Relaxation rate of a birth–death process with cooperatively repressed production

A count n = 0, 1, 2, … rises by one at rate b(n) = 100/(n² + 9) (cooperatively repressed production) and falls by one at rate d(n) = 0.25n (decay). Bound the generator's gap Δ, with no cut-off on n.

Bounds are rounded outwards (lower ones down, upper ones up), and the constant B in Hardy's inequality is rounded up. Percentages come from the printed bounds.

For any observable f, the differences f(n+1) − f(n) decay under a tridiagonal matrix whose row n is −d(n), a(n) = b(n) + d(n+1), −b(n+1). Constants drop out, so its lowest level is Δ. A positive trial vector with successive ratios v(n) gives Chen's Barta-type bound Δ ≥ inf κ(n), κ = a(n) − d(n)/v(n−1) − b(n+1)v(n).
With v = 1, κ = (n⁴ + 2n³ + 19n² + 818n + 490)/[4(n² + 9)(n² + 2n + 10)], and runs 49/36, 133/52, 2.39, 65/36, 89/68, 0.969, …. Its infimum is the limit n → ∞, so Δ ≥ 1/4.
With v = 21/20, κ = (n⁵ + 23n⁴ + 61n³ − 3n² + 17268n + 6510)/[84(n² + 9)(n² + 2n + 10)], and runs 31/36, 2.18, 2.13, 1.64, 1.21, 0.917, 0.733, 0.619, 0.548, 0.505, 0.479, 0.464, 0.457, 0.454, …. Its least value is at n = 13, so Δ ≥ 0.454.

From π(n+1)/π(n) = b(n)/d(n+1), the equilibrium π runs 6.1×10⁻⁷, 0.000027, 0.00054, 0.0056, 0.031, 0.099, 0.194, 0.246, 0.212, 0.129, 0.057, 0.019, 0.0049, …, with median 7. Hardy's inequality gives Δ ≥ 1/(4B), where B is the largest product of a tail's probability and the resistance Σ1/(πb) between it and the median. From the unrounded π, the largest on each side are 0.136 × 5.76 for n ≤ 5 and 0.212 × 5.80 for n ≥ 9. So Δ ≥ 1/(4 × 1.23) ≥ 0.203.

To force κ ≥ x, take p(n) = b(n+1)v(n) from the pivots p(n) = a(n) − x − b(n)d(n)/p(n−1):
n | b | d | a | p at x = 0.64, rounded down | at 0.66, up
0 | 100/9 | 0 | 409/36 | 10.7 | 10.8
1 | 10 | 0.25 | 10.5 | 9.62 | 9.61
2 | 100/13 | 0.5 | 439/52 | 7.4 | 7.39
3 | 50/9 | 0.75 | 59/9 | 5.35 | 5.34
4 | 4 | 1 | 5.25 | 3.86 | 3.85
5 | 50/17 | 1.25 | 151/34 | 2.84 | 2.83
6 | 20/9 | 1.5 | 143/36 | 2.15 | 2.14
7 | 50/29 | 1.75 | 108/29 | 1.68 | 1.66
8 | 100/73 | 2 | 1057/292 | 1.34 | 1.31
9 | 10/9 | 2.25 | 65/18 | 1.1 | 1.05
10 | 100/109 | 2.5 | 1599/436 | 0.942 | 0.824
11 | 10/13 | 2.75 | 49/13 | – | 0.543
12 | 100/153 | 3 | 2389/612 | – | −0.367
As p(10) ≥ (6/5)b(11), continue with v = 6/5. Then κ(11 + j) − 0.64 ≥ (25j⁵ + 1191j⁴ + 22161j³ + 183401j² + 619176j + 635490)/[600(j² + 24j + 153)(j² + 22j + 130)] ≥ 0, so Δ ≥ 0.64. The pivot −0.367 shows that a finite block has a level at or below 0.66, so Δ ≤ 0.66.

The same two tests, with x optimized:
pivots kept | tail v | Δ ≥ | Δ ≤ | width over the best upper bound | seconds
2 | 6/5 | 0.619 | 9.30 | 1336% | 0.1
5 | 6/5 | 0.619 | 3.43 | 433% | 0.1
7 | 6/5 | 0.619 | 1.64 | 157% | 0.2
10 | 6/5 | 0.6457 | 0.778 | 20% | 0.2
12 | 7/6 | 0.64947 | 0.667 | 2.7% | 0.2
15 | 9/8 | 0.649896 | 0.65005 | 0.024% | 0.2
17 | 10/9 | 0.649897 | 0.649900 | <0.001% | 0.2

So 0.649897 ≤ Δ ≤ 0.649900, a width of under 0.001% of the upper bound. Hardy reaches 31% of that bound, and v = 21/20 reaches 70%. The test function n has ⟨b⟩/Var n ≈ 1.81/2.63, about 1.06 times that bound (uncertified).